A two-dimensional electron and a repulsive charge in a magnetic field, with a flux line: moment bounds

In effective atomic units H = ½(p + A)² + 1/r in the continuum plane, with A_φ = 5r + (1/3)/r and no spin. Enclose E, the lowest level that goes as e^(imφ) with m = 0 and vanishes at the origin.

Bounds are rounded outwards (lower ones down, upper ones up). Gaps and percentages come from the printed numbers.

The radial potential is (1/18)/r² + 1/r + 5/3 + 12.5r². Without the charge, the lowest radial function is g = r^(1/3) exp(−2.5r²), at 25/3. Write E = 25/3 − b. Then b < 0, and g as a trial gives b ≥ −2.83 > −5.

The true radial function ψ is positive, so μⱼ = ∫rʲgψ dr are moments of a positive measure. Testing the equation against rʲg gives (b + 5j)μⱼ₊₁ = −μⱼ + ½j(j + 2/3)μⱼ₋₁. From μ₀ = 1,
  μ₁ = −1/b
  μ₂ = (−μ₁ + (5/6)μ₀)/(b + 5) = (6 + 5b)/[6b(5 + b)]
  μ₃ = (−μ₂ + (8/3)μ₁)/(b + 10) = (−86 − 21b)/[6b(5 + b)(10 + b)]
  μ₄ = (−μ₃ + (11/2)μ₂)/(b + 15) = (832 + 658b + 55b²)/[12b(5 + b)(10 + b)(15 + b)]
  μ₅ = (−μ₄ + (28/3)μ₃)/(b + 20) = (−74736 − 24430b − 1341b²)/[36b(5 + b)(10 + b)(15 + b)(20 + b)]
  μ₆ = (−μ₅ + (85/6)μ₄)/(b + 25) = (1563872 + 1238180b + 152112b² + 4675b³)/[72b(5 + b)(10 + b)(15 + b)(20 + b)(25 + b)]

So every Hankel determinant of the moments is positive. Each is cleared of positive factors here, and solved within the interval left so far.
  μ₀μ₂ − μ₁²: −6 + b² > 0, so b ≤ −2.4494.
  μ₁μ₃ − μ₂²: 2220 + 510b − 184b² − 25b³ > 0, so b ≥ −2.6935.
  3×3, from μ₀ to μ₄: −288000 + 801000b + 516300b² − 18600b³ − 50210b⁴ − 8017b⁵ − 350b⁶ > 0, so b ≤ −2.6114.
  3×3, from μ₁ to μ₅: 4605588000 + 3174516000b + 341759400b² − 218794200b³ − 77242340b⁴ − 10166278b⁵ − 599105b⁶ − 13050b⁷ > 0, so b ≥ −2.6244.

To illustrate, take b a little off the final result. At b = −2.64, μ₁ to μ₅ are 0.378788, 0.192604, 0.111073, 0.0767192 and 0.0552973, and the matrix from μ₁ has pivots 0.379, 0.0131 and −0.0085. At b = −2.6, μ₁ to μ₄ are 0.384615, 0.186966, 0.113334 and 0.0737885, and the matrix from μ₀ has pivots 1.00, 0.0390 and −0.0051. So both are excluded.

Exact root isolation continues this, with abs(b) taken at the last upper bound:
last moment | degree in b | b ≥ | b ≤ | gap/abs(b) | seconds
μ₂ | 2 | −2.83 | −2.44 | 0.15 | <0.001
μ₃ | 3 | −2.70 | −2.44 | 0.099 | 0.002
μ₄ | 6 | −2.694 | −2.611 | 0.032 | 0.002
μ₅ | 7 | −2.625 | −2.611 | 0.0053 | 0.003
μ₆ | 12 | −2.6244 | −2.6199 | 0.0017 | 0.006
μ₇ | 14 | −2.62076 | −2.61990 | 3.3e-4 | 0.008
μ₈ | 20 | −2.62076 | −2.62047 | 1.1e-4 | 0.01
μ₉ | 22 | −2.620533 | −2.620472 | 2.3e-5 | 0.02
μ₁₀ | 30 | −2.620533 | −2.620513 | 7.6e-6 | 0.04
μ₁₁ | 33 | −2.6205174 | −2.6205131 | 1.6e-6 | 0.05
μ₁₂ | 42 | −2.6205174 | −2.6205160 | 5.3e-7 | 0.09
So 10.9538493 ≤ E ≤ 10.9538508. First-order theory gives b ≈ −√5·Γ(5/6)/Γ(4/3) ≈ −2.827, which overstates the repulsion by 7.9%.